Anisotropic chiral Rabi model with a Stark term: third level of a sector

A doublet (σz = ±1, σ₊ = σ₋† = |↑⟩⟨↓|) couples to untruncated oscillators a and b. In units of a's quantum,
H = a†a + b†b − 0.1σz a†a + 0.8(aσ₊ + a†σ₋) + 0.4(b†σ₊ + bσ₋).
Enclose the third-lowest eigenvalue E among the states that H connects to |0,0,↓⟩ (no quanta in a, none in b).

Bounds are rounded outwards (lower ones down, upper ones up). Gaps come from the printed numbers.

aσ₊ annihilates |0,0,↓⟩, and b†σ₊ and a†σ₋ alternately generate |0,0,↓⟩, |0,1,↑⟩, |1,1,↓⟩, |1,2,↑⟩, |2,2,↓⟩, …. In this chain d(n) = ⟨n|H|n⟩ and β(n) = ⟨n−1|H|n⟩², counting sites from 0.
|j,j,↓⟩: d(2j) = j + j + 0.1j = 2.1j, β(2j) = 0.64j.
|j,j+1,↑⟩: d(2j+1) = j + (j+1) − 0.1j = 1.9j + 1, β(2j+1) = 0.16(j+1).
Thus d = 0, 1, 2.1, 2.9, 4.2, 4.8, 6.3, 6.7, … and β = 0, 0.16, 0.64, 0.32, 1.28, 0.48, 1.92, 0.64, ….

For any weight q > 0, a link can lower the energy by at most qψ(n)² + (β/q)ψ(n−1)², by a completed square. So H ≥ diag R, with R(n) = d(n) − q(n) − β(n+1)/q(n+1) and q(0) = 0. For the tail, q(2j) = j and q(2j+1) = 0.64(j+1) give
R(2j) = 2.1j − j − 0.25 = 1.1j − 0.25,
R(2j+1) = 1.9j + 1 − 0.64(j+1) − 0.64 = 1.26j − 0.28.
Beyond site 7, R(n) ≥ R(8) = 4.15 ≥ x = 1.932, so there the pivots of H − x, eliminated inwards by p(n) = d(n) − x − β(n+1)/p(n+1), are at least q(n). From q(8) = 4, rounding down:
p(7): 4.768 − 2.56/4 → 4.128
p(6): 4.368 − 0.64/4.128 → 4.212
p(5): 2.868 − 1.92/4.212 → 2.412
p(4): 2.268 − 0.48/2.412 → 2.068
p(3): 0.968 − 1.28/2.068 → 0.349
p(2): 0.168 − 0.32/0.349 → −0.749
p(1): −0.932 + 0.64/0.749 → −0.078
p(0): −1.932 + 0.16/0.078 → 0.119
With two negative pivots, Sylvester's law of inertia allows at most two levels below x, so E ≥ 1.932.

Cutting the chain after site 7 can only raise each level (Ritz). At x = 1.934, rounding up:
p(7): 4.766 → 4.766
p(6): 4.366 − 0.64/4.766 → 4.232
p(5): 2.866 − 1.92/4.232 → 2.413
p(4): 2.266 − 0.48/2.413 → 2.068
p(3): 0.966 − 1.28/2.068 → 0.348
p(2): 0.166 − 0.32/0.348 → −0.753
p(1): −0.934 + 0.64/0.753 → −0.084
p(0): −1.934 + 0.16/0.084 → −0.029
Three are negative, so E < 1.934.

Likewise, with more digits and enough sites to converge, for levels 1 to 4:
level | uncoupled | lower | upper
1 | 0 | −0.1808 | −0.1807
2 | 1 | 0.7032 | 0.7033
3 | 2.1 | 1.9330 | 1.9331
4 | 2.9 | 2.7770 | 2.7771
Levels 3 and 4 stay at least 0.843 apart.

Levels 2 to 4 have the mean spacing D ≈ 1.04. Each row is a separate certificate, whose pivots keep more digits than the worked ones.
last site kept | lower (pivots) | upper (chain cut there) | gap/D | time
2 | 0.98 (tail) | 2.54 | 1.5 | 3 ms
3 | 1.92 | 2.21 | 0.28 | 3 ms
4 | 1.925 | 1.961 | 0.035 | 2 ms
6 | 1.93292 | 1.93325 | 3.2e-4 | 2 ms
7 | 1.933047 | 1.933075 | 2.7e-5 | 3 ms
9 | 1.933058416 | 1.933058452 | 3.5e-8 | 4 ms
(tail): set by the least R further out.

The uncertified eigenvector's largest weights are 49% on |1,2,↑⟩, 18% on |1,1,↓⟩ and 16% on |0,1,↑⟩, with ⟨a†a⟩ ≈ 0.990, ⟨b†b⟩ ≈ 1.65 and ⟨σz⟩ ≈ 0.324.